Effective mass along ∇x from the ground state's density, in a simple cubic lattice with space group Pm3̄

In the infinite continuum, H = −∇² + (∇²√ρ)/√ρ has ground state √ρ, where

ρ = 1 − 0.15 C₁
C₁ = cos(2x + z) + cos(2x − z) + cyclic

For small k along ∇x the lowest band is φ|k|². Bound φ = m/m*, which is also a mean-field condensate's superfluid fraction at this density. “+ cyclic” adds the two images, under x → y → z → x, of all the terms before it in its sum.

Bounds are rounded outwards (lower ones down, upper ones up). Percentages come from the printed numbers.

For periodic u, the state √ρ exp(iκ(x + u)) has energy κ²J, where J = ⟨ρ|∇(x + u)|²⟩ is a mean over the cell. The best u is exact to order κ², so φ = min J. Term by term, 0.1 ≤ ρ ≤ 1.9, so φ ≥ 0.1. By Cauchy–Schwarz, any conserved current also gives a lower bound. A uniform one gives φ ≥ 1/⟨1/ρ⟩ ≥ 0.91, and straight streamlines (Leggett) the mean of each line's harmonic mean, φ ≥ 0.94. At fixed x, ρ averages to 1, so no u(x) improves on φ ≤ 1.

Any u has a residual r = ∇·ρ∇(x + u), and correcting it would lower J by exactly ⟨r (−∇·ρ∇)⁻¹ r⟩. Replacing ρ there by its extremes puts the minimum between J − R/0.1 and J − R/1.9, where R = ⟨r (−∇²)⁻¹ r⟩. These twelve waves are needed, with −∇²f = tf:

wave | t | mean square
f₁ = sin 2x cos z | 5 | 1/4
f₂ = sin x cos 2y | 5 | 1/4
f₃ = sin 2x | 4 | 1/2
f₄ = sin 2x cos y cos z | 6 | 1/8
f₅ = sin x cos 2y cos z | 6 | 1/8
f₆ = sin x cos y cos 2z | 6 | 1/8
f₇ = sin 3x cos 2y cos z | 14 | 1/8
f₈ = sin 2x cos y cos 3z | 14 | 1/8
f₉ = sin x cos 3y cos 2z | 14 | 1/8
f₁₀ = sin 4x | 16 | 1/2
f₁₁ = sin 4x cos 2z | 20 | 1/4
f₁₂ = sin 2x cos 4y | 20 | 1/4

∇x·∇C₁ = −4 f₁ − 2 f₂. So u = 0 has r = 0.6 f₁ + 0.3 f₂ and R = 0.6²×(1/4)/5 + 0.3²×(1/4)/5 ≈ 0.02250, giving 0.775 ≤ φ ≤ 0.989, which gains nothing from below. Next vary u in f₁ and f₂.

−∇·(C₁∇f₁) = 3 f₄ + 3 f₅ + 7 f₇ + 7 f₈ + 4 f₁₀ + 5 f₁₁
−∇·(C₁∇f₂) = f₃ − 3 f₅ + 3 f₆ + 7 f₇ + 7 f₉ + 5 f₁₂

With coefficients c₁ and c₂, J = 1 − 0.3 c₁ − 0.15 c₂ + 1.25 c₁² + 1.25 c₂². Near its minimum, u = 0.12 f₁ + 0.06 f₂ has J ≈ 0.97750 and
r = 0.009 f₃ + 0.054 f₄ + 0.027 f₅ + 0.027 f₆ + 0.189 f₇ + 0.126 f₈ + 0.063 f₉ + 0.072 f₁₀ + 0.09 f₁₁ + 0.045 f₁₂.
Then R ≈ 0.000886 (its largest parts being 36% from f₇, 18% from f₁₀ and 16% from f₈), so 0.9686 ≤ φ ≤ 0.9771. The best u has the symmetry of ∇x·∇ρ, and all such waves up to a cutoff give:

symmetrized waves in u | J ≤ | φ ≥ | φ ≤ | width/(1 − φ) | time
9 with t ≤ 5 | 0.9775 | 0.9687 | 0.9771 | 36% | 1 ms
22 with t ≤ 10 | 0.9774 | 0.9694 | 0.9770 | 32% | 9 ms
49 with t ≤ 18 | 0.9767 | 0.9747 | 0.9766 | 8.1% | 2 ms
111 with t ≤ 33 | 0.97648 | 0.97633 | 0.97648 | 0.64% | 12 ms
250 with t ≤ 57 | 0.976462 | 0.976443 | 0.976461 | 0.076% | 37 ms
520 with t ≤ 94 | 0.9764583 | 0.9764561 | 0.9764582 | 0.0089% | 54 ms

So 1.0241093 ≤ m*/m ≤ 1.0241116. Second order in ρ − 1 gives 1 − 0.02250, which is provably too high, by about 4.4% of 1 − φ.

Changing the modulation gives:

ρ | second order | certified φ
1 − 0.075 C₁ | 0.9944 | [0.9943, 0.9944]